A particle in a convex heptagon

The vertices are A(2, 0), B(7, 0), C(9, 3), D(6, 5), E(4, 5), F(2, 4) and G(0, 2). Bound the lowest eigenvalue λ of the continuum −∇² with hard walls.

Bounds are rounded outwards (lower ones down, upper ones up), and mean energies are rounded up. Gaps and errors come from the printed bounds.

Each side has a linear function d that vanishes on it, and a point's distance from it is d/|∇d|.

side | function | length | value at (9/2, 5/2) | length/distance
AB | d₁ = y | 5 | 5/2 | 2
BC | d₂ = 2y + 21 − 3x | √13 | 25/2 | 26/25
CD | d₃ = 27 − 2x − 3y | √13 | 21/2 | 26/21
DE | d₄ = 5 − y | 2 | 5/2 | 4/5
EF | d₅ = x + 6 − 2y | √5 | 11/2 | 10/11
FG | d₆ = x + 2 − y | 2√2 | 4 | 1
GA | d₇ = x + y − 2 | 2√2 | 5 | 4/5

The area is S = 32, the perimeter P = 22.104, and the last column adds up to Q = 7.7872. As d₁ + d₄ = 5, the inradius is R ≤ 5/(1 + 1) ≤ 2.500. With j = 2.4048255… the first zero of J₀, the classical inequalities for convex regions give:

name | inequality | bound
Hersch | λ ≥ (π/2R)² | 0.3947
Makai | λ ≥ (πP/4S)² | 0.2943
Faber–Krahn | λ ≥ πj²/S | 0.5677
Pólya–Szegő | λ ≤ j²Q/2S | 0.7037
Pólya | λ ≤ (πP/2S)² | 1.178

Next, |∇ψ|² = (7/9)(∂yψ)² + (2/27)(3∂xψ − ∂yψ)² + (1/27)(3∂xψ + 2∂yψ)². The longest chords in these directions are 5×(0, 1) (between E and (4, 0)), (9/4)×(3, −1) (between B and (1/4, 9/4)) and (23/12)×(3, 2) (between A and (31/4, 23/6)). On a chord t×v, the squared derivative along v costs at least π²/t², so λ ≥ π²(7/225 + 32/2187 + 16/1587) ≥ 0.5509.

Barta's bound is the infimum of −∇²φ/φ for a positive φ. With φ = d₁^0.5 d₂^0.7 d₃^0.8 d₅^0.5 d₆^0.5 d₇^0.6 that ratio is

0.25/d₁² + 2.73/d₂² + 2.08/d₃² + 1.25/d₅² + 0.5/d₆² + 0.48/d₇² − 1.4/(d₁d₂) + 2.4/(d₁d₃) + 1/(d₁d₅) + 0.5/(d₁d₆) − 0.6/(d₁d₇) + 4.9/(d₂d₅) + 3.5/(d₂d₆) + 0.84/(d₂d₇) − 3.2/(d₃d₅) − 0.8/(d₃d₆) + 4.8/(d₃d₇) − 1.5/(d₅d₆) + 0.6/(d₅d₇).

Exact Bernstein coefficients on 17 triangles show it to be at least 0.411. At (4.7, 2.8), where d = (2.8, 12.5, 9.2, 2.2, 5.1, 3.9, 5.5), it is 0.4120. This bound is below Faber–Krahn's.

Crouzeix–Raviart elements prove λ₂ ≥ 1.26, so Temple's bound is mean − variance/(1.26 − mean). The trial states are d₁d₂d₃d₄d₅d₆d₇ times a polynomial. The mean energy and variance below belong to the polynomial that is best for Temple, and Rayleigh's upper bound has its own.

degree | terms | mean | variance | Temple | Rayleigh | gap/Rayleigh | time
0 | 1 | 0.8246 | 0.2909 | 0.1564 | 0.8246 | 81% | 10 ms
1 | 3 | 0.7717 | 0.25947 | 0.2403 | 0.7420 | 68% | 10 ms
2 | 6 | 0.7418 | 0.21262 | 0.3314 | 0.6915 | 52% | 10 ms
4 | 15 | 0.7430 | 0.1798 | 0.3952 | 0.6589 | 40% | 20 ms
6 | 28 | 0.7435 | 0.1591 | 0.4354 | 0.6484 | 33% | 40 ms
8 | 45 | 0.74105 | 0.14212 | 0.4671 | 0.6447 | 28% | 70 ms

Lehmann–Goerisch with 811 quintic finite-element functions gives 0.6422564 ≤ λ ≤ 0.6422573. Measured from the latter, Temple's error at degree 8 is about 72 times Rayleigh's. At F, with 161.6°, ψ grows as r^1.11, but these polynomials as r².